Order of two Bloch levels at X in a face-centred cubic lattice with space group Fd3̄m

A particle in the infinite continuum has H = −∇² + V, with

V = −2.5 C₁ − 0.4 C₂
C₁ = sin(x + y) sin z + cos(x − y) cos z
C₂ = cos(3x + 3y + z) − cos(3x + 3y − z) + cos(3x − 3y + z) + cos(3x − 3y − z) + cyclic

Lengths are in units of a/2π and energies of (2πħ/a)²/2m, for a cube of side a. Reciprocal vectors G = (h, j, l) have integer entries that are all even or all odd, and |G|² = h² + j² + l².

At Bloch vector k = (1, 0, 0), sector A is even under (x, y, z) → (x, z, y), and odd under (−x, y + π/2, z + π/2) and (x, −z + π/2, −y + π/2). Sector B is even under (x, z, y) and (−x + π/2, −y + π/2, z). Bound their lowest levels, E_A and E_B, and Δ = E_B − E_A. “+ cyclic” adds the two images, under x → y → z → x, of all the terms before it in its sum.

Bounds are rounded outwards (lower ones down, upper ones up), and each term in a sum's upper bound is rounded up. Percentages, and bounds on Δ for this V, come from the printed numbers.

Term by term V ≥ −(2.5×2 + 0.4×12) = −9.8, and subdividing the cell proves V ≥ v = −6.94.

Sector A has symmetrized waves of kinetic energy 2, 5, 6, …, of which eight are needed.

function | kinetic energy t | mean square
f₁ = cos(y + z) | 2 | 1/2
f₂ = cos x cos 2y + cos x cos 2z | 5 | 1/2
f₃ = sin x sin(2y + 2z) | 9 | 1/4
f₄ = cos 3x cos 2y + cos 3x cos 2z | 13 | 1/2
f₅ = cos x cos(4y − 2z) + cos x cos(2y − 4z) | 21 | 1/2
f₆ = sin 3x sin 4y + sin 3x sin 4z | 25 | 1/2
f₇ = cos 3x cos(4y + 2z) + cos 3x cos(2y + 4z) | 29 | 1/2
f₈ = sin x sin(4y + 4z) | 33 | 1/4

C₁f₁ = (1/2) f₂ + (1/2) f₃
C₂f₁ = −f₃ + f₄ + f₅ + f₆ + f₇ − f₈
Vf₁ = −1.25 f₂ − 0.85 f₃ − 0.4 f₄ − 0.4 f₅ − 0.4 f₆ − 0.4 f₇ + 0.4 f₈

So f₁ has energy θ = 2, and squared couplings (after normalization) w₂ = 1.25² = 1.5625, w₃ = 0.85²/2 = 0.36125, w₄ = 0.4² = 0.16, w₅ = 0.4² = 0.16, w₆ = 0.4² = 0.16, w₇ = 0.4² = 0.16 and w₈ = 0.4²/2 = 0.08. W = V − v is nonnegative with mean 6.94 in f₁, so Cauchy–Schwarz gives W ≥ |Wf₁⟩⟨Wf₁|/⟨f₁, Wf₁⟩ (Aronszajn). This rank-one term lifts the lowest level of −∇² + v from −4.94 to at least E, for any E between that and the next level, −1.94, at which Σ w/(t + v − E) ≤ 6.94²/(E + 4.94) − 6.94. At E = −2.1 the left side is 1.5625/0.16 + 0.36125/4.16 + 0.16/8.16 + 0.16/16.16 + 0.16/20.16 + 0.16/24.16 + 0.08/28.16 ≤ 9.766 + 0.087 + 0.020 + 0.010 + 0.008 + 0.007 + 0.003 = 9.901 and the right is at least 10.019, so E_A ≥ −2.1. V averages 0 in f₂, so f₁ + u f₂ has energy (2 − 2.5 u + 5 u²)/(1 + u²), and u = 0.36 gives E_A ≤ 1.55.

Sector B starts at t = 1, 2, 5, …, of which eleven are needed.

function | t | mean square
g₁ = cos x + sin x | 1 | 1
g₂ = sin(y + z) + cos(y − z) | 2 | 1
g₃ = sin 2x sin(y + z) + sin 2x cos(y − z) | 6 | 1/2
g₄ = cos 2x sin(y + z) − cos 2x cos(y − z) | 6 | 1/2
g₅ = [cos(3y + z) + sin(3y − z) + cos(y + 3z) − sin(y − 3z)] cos 2x | 14 | 1
g₆ = [cos(3y + z) − sin(3y − z) + cos(y + 3z) + sin(y − 3z)] sin 2x | 14 | 1
g₇ = sin(3y + 3z) − cos(3y − 3z) | 18 | 1
g₈ = sin 2x sin(3y + 3z) − sin 2x cos(3y − 3z) | 22 | 1/2
g₉ = cos 2x sin(3y + 3z) + cos 2x cos(3y − 3z) | 22 | 1/2
g₁₀ = [cos(3y + z) − sin(3y − z) + cos(y + 3z) + sin(y − 3z)] cos 4x | 26 | 1
g₁₁ = [cos(3y + z) + sin(3y − z) + cos(y + 3z) − sin(y − 3z)] sin 4x | 26 | 1

C₁g₁ = (1/2) g₂ + (1/2) g₃ − (1/2) g₄
C₂g₁ = g₅ − g₆ − g₇ − g₈ + g₉ + g₁₀ + g₁₁
Vg₁ = −1.25 g₂ − 1.25 g₃ + 1.25 g₄ − 0.4 g₅ + 0.4 g₆ + 0.4 g₇ + 0.4 g₈ − 0.4 g₉ − 0.4 g₁₀ − 0.4 g₁₁

Here θ = 1, and w₂ = 1.25² = 1.5625, w₃ = 1.25²/2 = 0.78125, w₄ = 1.25²/2 = 0.78125, w₅ = 0.4² = 0.16, w₆ = 0.4² = 0.16, w₇ = 0.4² = 0.16, w₈ = 0.4²/2 = 0.08, w₉ = 0.4²/2 = 0.08, w₁₀ = 0.4² = 0.16 and w₁₁ = 0.4² = 0.16. Now W has mean 6.94, and E = −4.98 lies between −5.94 and −4.94. The sum is 1.5625/0.04 + 1.5625/4.04 + 0.32/12.04 + 0.16/16.04 + 0.16/20.04 + 0.32/24.04 ≤ 39.063 + 0.387 + 0.027 + 0.010 + 0.008 + 0.014 = 39.509, against 6.94²/0.96 − 6.94 ≥ 43.23, so E_B ≥ −4.98. V averages 0 in g₂, so g₁ + u g₂ has energy (1 − 2.5 u + 2 u²)/(1 + u²), and u = 0.68 gives E_B ≤ 0.16.

So far −6.53 ≤ Δ ≤ 2.26, which leaves the order open. Now let P project on a sector's n functions of least kinetic energy, listed above or not. Ritz's upper bound ignores the rest. Schur's lower bound keeps the couplings to them, but lowers V to −6.94 among them. Aronszajn's lowers W = V + 6.94 ≥ 0 to WP(PWP)⁻¹PW, and also bounds the second level, which Temple's inequality needs.

sector | n | Ritz (upper) | Schur | Aronszajn | Temple | (upper − best lower)/splitting | time
A | 1 | 2.00 | −2.32 | −2.10 | no bound | 240% | 5 ms
A | 3 | 1.51 | 1.03 | 1.07 | −0.68 | 26% | 5 ms
A | 8 | 1.413 | 1.365 | 1.367 | 1.150 | 2.7% | 7 ms
A | 19 | 1.391 | 1.376 | 1.376 | 1.278 | 0.88% | 8 ms
A | 43 | 1.37910 | 1.37895 | 1.37896 | 1.37694 | 0.0082% | 14 ms
A | 97 | 1.3789773 | 1.3789750 | 1.3789750 | 1.3789160 | 0.00013% | 35 ms
B | 1 | 1.00 | −5.21 | −4.98 | no bound | 350% | 6 ms
B | 3 | 0.05 | −1.78 | −1.55 | no bound | 94% | 6 ms
B | 8 | −0.21 | −0.41 | −0.39 | −1.02 | 11% | 6 ms
B | 18 | −0.293 | −0.340 | −0.338 | −0.641 | 2.6% | 7 ms
B | 40 | −0.3273 | −0.3288 | −0.3288 | −0.3480 | 0.088% | 11 ms
B | 88 | −0.328525 | −0.328543 | −0.328542 | −0.328972 | 0.0010% | 29 ms

Hence −1.7075193 ≤ Δ ≤ −1.7075000, and B is lower. Among all the levels at this k (uncertified), E_A is shared by bands 3 and 4 and E_B is shared by bands 1 and 2.

First-order perturbation theory gives Δ = −1. Second order gives 2 − 1.5625/3 − 0.36125/7 − 0.16/11 − 0.16/19 − 0.16/23 − 0.16/27 − 0.08/31 ≈ 1.389 for A, which is provably too high, by about 0.59% of |Δ|. For B it gives 1 − 1.5625/1 − 1.5625/5 − 0.32/13 − 0.16/17 − 0.16/21 − 0.32/25 ≈ −0.929, which is provably too low, by about 35% of |Δ|.

By Hellmann–Feynman, ⟨C⟩ is a level's slope in that term's amplitude. Every term has mean 0 in f₁ and g₁. The means in the converged states are uncertified, and the last column is proved.

term | mean in state A | in state B | Δ without the term
C₁ | 0.46 | 0.77 | [−1.01, −1.00]
C₂ | 0.27 | 0.63 | [−1.59, −1.58]